The π population of C1 in 2-fluoroaniline from energy bounds alone

2-Fluoroaniline, C₆H₆FN, is the planar ring C(NH₂)–C(F)–CH–CH–CH–CH, numbered 1 to 6 in that order, with N7 on C1 and F8 on C2. The ring atoms lie on a circle in the yz plane, with z pointing from its centre to C1 and numbers increasing from +z towards +y, and outside bonds are radial (120° angles within substituents). It has C1–C2 = 1.40, C2–C3 = 1.39, C3–C4 = 1.40, C4–C5 = 1.40, C5–C6 = 1.40, C6–C1 = 1.41, C1–N7 = 1.38, C2–F8 = 1.35, N–H = 1.01 and C–H = 1.09 Å. Ĥ is the Coulomb Hamiltonian of 10 π electrons (48 more are frozen) in 8 orbitals: π₁² π₂² π₃² π₄² π₅² of Hartree–Fock (RHF) in cc-pVDZ, and the 3 virtual π combinations closest to the STO-3G space. Its rounded integrals define a finite-basis problem, not the continuum one. Energies are in mEh, with totals counted from E(RHF) = −384.608 Eh. The Fock levels are π₁ −688 (84% on F8), π₂ −531, π₃ −447 (40% on N7), π₄ −337 (28% on C6), π₅ −287 (27% on C4), π₆ 234 (29% on C3), π₇ 252 (34% on C1) and π₈ 464. Percentages are uncertified weights of orbitals on atoms and, below, of vectors in excitations i → a of the RHF determinant (only the largest are listed).

ψ is the lowest of 1176 ¹A′ states (in Cs), and A is the π population of C1, the number of electrons in its atomic orbital. Operators are projected on these states. Atomic orbitals are the valence STO-3G functions, projected on the active orbitals and Löwdin-orthogonalized. Enclose ⟨A⟩ in ψ from the concavity of the lowest energy of Ĥ + λA, using a sharp floor under the second level and these trial states, found anew at each λ in fixed orbitals: configuration interaction truncated by excitation rank. Bounds are rounded outwards. Widths are taken from the printed bounds; other table entries, intermediate steps and diagnostics use unrounded values.

As exceptions, the worked example's bounds on ⟨A⟩, its δ, each λ* and ratios quoted in the text come from the printed numbers. The Ritz bound U is rounded up, and Temple's L down.

Shell by shell, RHF gives 2×0.0148 (π₁) + 2×0.2778 (π₂) + 2×0.0223 (π₃) + 2×0.0002 (π₄) + 2×0.1555 (π₅) ≈ 0.941. A's spectrum lies between A₋ = 0 and A₊ = 2. With ψ as a trial state, the lowest ¹A′ level of Ĥ + λ(A − 0.94) obeys E₀(λ) ≤ E₀(0) + λ(⟨A⟩ − 0.94). So ⟨A⟩ is enclosed by a Ritz bound U ≥ E₀(0) and Temple's L = E − σ²/(β − E) ≤ E₀(±λ), where E and σ are a trial state's mean energy and spread. β is the second level (at λ = 0, 49% π₅ → π₆) rounded down, and is proved by an untimed Cholesky factorization after lifting the lowest state. λ is in mEh.

CISDT (466 functions) has U = −62.8. At λ = 200, L = −87.88 − 54.380²/(154 + 87.88) ≈ −100.2, so ⟨A⟩ ≥ 0.94 + (−100.2 + 62.8)/200 ≈ 0.75. At λ = −200, L = −97.26 − 62.496²/(128 + 97.26) ≈ −114.6, so ⟨A⟩ ≤ 0.94 + (−62.8 + 114.6)/200 ≈ 1.20.
λ | E | σ | β | L | ⟨A⟩
−500 | −246.7 | 59.8 | −37 | −263.9 | ≤ 1.35
−200 | −97.3 | 62.5 | 128 | −114.6 | ≤ 1.20
−100 | −72.9 | 65.8 | 156 | −91.8 | ≤ 1.23
−50 | −66.0 | 66.3 | 165 | −85.1 | ≤ 1.39
0 | −62.9 | 65.8 | 170 | −81.5 | –
50 | −63.5 | 64.2 | 172 | −81.1 | ≥ 0.57
100 | −67.9 | 61.7 | 170 | −83.9 | ≥ 0.72
200 | −87.9 | 54.4 | 154 | −100.2 | ≥ 0.75
500 | −226.0 | 46.8 | 10 | −235.3 | ≥ 0.59

Summed over excited states, the uncertified curvature −E₀″(0) is χ = 2×0.199²/344 (68% π₅ → π₇) + 2×0.284²/527 (27% π₂ → π₇) + 2×0.212²/555 (13% π₄² → π₆²) + 2×0.213²/682 (47% π₂ → π₈) + … ≈ 0.00146. If the uncertainty δ = U − L(0) = 18.7 and χ stayed constant, ±λ would give a width of 2δ/λ + χλ, which is least, 0.47, at λ* = √(37.4/0.00146) ≈ 160. Of the actual 0.45, rounding aside, about 65% comes from curvature, 28% from the errors of L and the rest from the error of U.

For each trial space, trying round λ in a range set by λ*, the excitation gap and A's spread, and with the width in units of 0.0265, the distance from RHF's 0.9413 to the uncertified true 0.9678:
trial | dimension | ms each | δ | λ* | best λ tried | lower | upper | width
RHF | 1 | <0.1 | 310 | 650 | ±200 | A₋ | A₊ | 75
CISD | 136 | 2 | 23 | 180 | ±200 | 0.67 | 1.30 | 24
CISDT | 466 | 16 | 19 | 160 | ±200 | 0.75 | 1.20 | 17
CISDTQ | 901 | 110 | 0.33 | 21 | ±20 | 0.937 | 1.000 | 2.4
CISDTQ5 | 1126 | 200 | 0.29 | 20 | ±20 | 0.939 | 0.998 | 2.2

From CISDT to CISDTQ5, δ shrinks 66-fold and the width 7.6-fold. Of the uncertified shift, 0.0265, changes of occupation (chiefly π₄ −0.074, π₅ −0.063, π₆ +0.078, π₇ +0.073 and π₈ +0.031) supply 0.0155. The other 0.0110 is off-diagonal, A_pq times the density matrix, with its largest terms from π₅–π₇ (2×0.230×0.0200 ≈ 0.0092), π₂–π₅ (2×0.208×(−0.0109) ≈ −0.0045) and π₂–π₇ (2×0.308×0.00646 ≈ 0.0040).